Building the Kantorovich potential of six electrons on 13 sites of a simple cubic lattice

A finite lattice model has six electrons, at most one per site. The sites are A (1,0,0), B (2,0,0), C (0,0,1), D (1,0,1), E (2,0,1), F (1,1,1), G (2,1,1), H (2,2,1), J (1,1,2), K (2,1,2), L (1,1,3), M (2,1,3), P (1,2,3). The Coulomb pair energy 36/r is rounded to w = 36, 25, 21, 18, 16, 15, 13, 12, 11, 11, 10, 10 at squared distances r² = 1, 2, 3, 4, 5, 6, 8, 9, 10, 11, 13, 14. The mean occupations are ρ = A 0.5, B 0.5, C 0.2, D 0.5, E 0.6, F 0.4, G 0.6, H 0.6, J 0.3, K 0.5, L 0.2, M 0.7, P 0.4. A plan is a mixture of configurations (lists of occupied sites) with these means, and V is the least mean repulsion of any plan. No quantum state with these occupations has less.

The pair energies are
   B  C  D  E  F  G  H  J  K  L  M  P
A 36 25 36 25 25 21 15 16 15 11 11 10
B    16 25 36 21 25 16 15 16 11 11 10
C       36 18 25 16 13 21 15 15 12 12
D          36 36 25 16 25 21 16 15 13
E             25 36 18 21 25 15 16 12
F                36 25 36 25 18 16 16
G                   36 25 36 16 18 15
H                      21 25 15 16 16
J                         36 36 25 25
K                            25 36 21
L                               36 36
M                                  25

Given any potential u on the sites, call a configuration's repulsion minus its sum of u its net energy. If c is the lowest of the 1716 net energies, averaging gives V ≥ c + Σ u_i ρ_i. Start from the Hartree potential Σ_{j≠i} w_ij ρ_j, rounded: u = A 114, B 115, C 107, D 135, E 132, F 142, G 144, H 108, J 140, K 140, L 120, M 100, P 94. The lowest is BCFGKL, with c = 316 − 115 − 107 − 142 − 144 − 140 − 120 = −452, so V ≥ −452 + 734.2 = 282.2.

If every lowest configuration has at most k electrons in a set S, but ρ(S) > k, raising u on S by δ gains δ(ρ(S) − k), until a fuller configuration ties. Each step scans many sets for an S with a large gain. It lists the configurations that are lowest, then one that ties with them soonest and its present net energy.
1. S = BEGHMP has ρ = 3.4 but gets 2 from BCFGKL. BCEHKL has 3 there, at 279 − 115 − 107 − 132 − 108 − 140 − 120 = −443, so δ = 9. Now u = (114, 124, 107, 135, 141, 142, 153, 117, 140, 140, 120, 109, 103), c = −470, V ≥ 294.8.
2. S = ADEGHM has ρ = 3.5 but gets at most 2 from BCEHKL, BCFGKL. AEFHKL has 3 there, at 307 − 114 − 141 − 142 − 117 − 140 − 120 = −467, so δ = 3. Now u = (117, 124, 107, 138, 144, 142, 156, 120, 140, 140, 120, 112, 103), c = −476, V ≥ 299.3.
3. S = KM has ρ = 1.2 but gets 1 from AEFHKL, BCEHKL, BDGHJM, BDGJMP. BDGKMP has 2 there, at 312 − 124 − 138 − 156 − 140 − 112 − 103 = −461, so δ = 15. Now u = (117, 124, 107, 138, 144, 142, 156, 120, 140, 155, 120, 127, 103), c = −491, V ≥ 302.3.
4. S = ACDEFGHMP has ρ = 4.5 but gets at most 4 from AEFHKL, BCEHKL, BDGHJM, BDGJMP, BDGKMP. AEFHKM has 5 there, at 318 − 117 − 144 − 142 − 120 − 155 − 127 = −487, so δ = 4. Now u = (121, 124, 111, 142, 148, 146, 160, 124, 140, 155, 120, 131, 107), c = −507, V ≥ 304.3.
5. S = ABDE has ρ = 2.1 but gets 2 from AEFHKL, AEFHKM, BDGHJM, BDGJMP, BDGKMP. BDEHJM has 3 there, at 312 − 124 − 142 − 148 − 124 − 140 − 131 = −497, so δ = 10. Now u = (131, 134, 111, 152, 158, 146, 160, 124, 140, 155, 120, 131, 107), c = −527, V ≥ 305.3.
6. S = CDF has ρ = 1.1 but gets 1 from AEFHKL, AEFHKM, BDEHJM, BDEHKL, BDGHJM, BDGJMP, BDGKMP. BDFGMP has 2 there, at 307 − 134 − 152 − 146 − 160 − 131 − 107 = −523, so δ = 4. Now u = (131, 134, 115, 156, 158, 150, 160, 124, 140, 155, 120, 131, 107), c = −531, V ≥ 305.7.
7. S = CDEFGHJKP has ρ = 4.1 but gets 4 from AEFHKL, AEFHKM, BDEHJM, BDEHKL, BDFGMP, BDGHJM, BDGJMP, BDGKMP. BDEHKP has 5 there, at 306 − 134 − 156 − 158 − 124 − 155 − 107 = −528, so δ = 3. Now u = (131, 134, 118, 159, 161, 153, 163, 127, 143, 158, 120, 131, 110), c = −543, V ≥ 306.
8. S = C has ρ = 0.2 but gets none from AEFHKL, AEFHKM, BDEHJM, BDEHKL, BDEHKP, BDFGMP, BDGHJM, BDGJMP, BDGKMP. ACEGMP has 1 there, at 272 − 131 − 118 − 161 − 163 − 131 − 110 = −542, so δ = 1. Now u = (131, 134, 119, 159, 161, 153, 163, 127, 143, 158, 120, 131, 110), c = −543, V ≥ 306.2.

No set is short now, yet the lowest configurations still can't be mixed into ρ. Maximizing over all potentials at once, a linear program, gives u = (141, 144, 118, 159, 162, 153, 164, 126, 143, 158, 119, 130, 109), c = −552 and V ≥ 306.3. Its lowest configurations do yield a plan, which attains that bound:
probability | configuration | repulsion | sum of u
0.2 | AEFHKL | 307 | 859
0.2 | BDGHJM | 314 | 866
0.1 | ACEGJM | 306 | 858
0.1 | ACEGMP | 272 | 824
0.1 | AEFHKM | 318 | 870
0.1 | BDEHKP | 306 | 858
0.1 | BDFGMP | 307 | 859
0.1 | BDGKMP | 312 | 864
Hence V = 0.2·307 + 0.2·314 + 0.1·306 + 0.1·272 + 0.1·318 + 0.1·306 + 0.1·307 + 0.1·312 = 306.3, which is 60.51 below the mean field, Σ_{i<j} w_ij ρ_i ρ_j = 366.81. Relative to that 60.51, the gap was 40% initially, 12% after step 2, 3.3% after step 4, 0.99% after step 6 and 0.17% after step 8.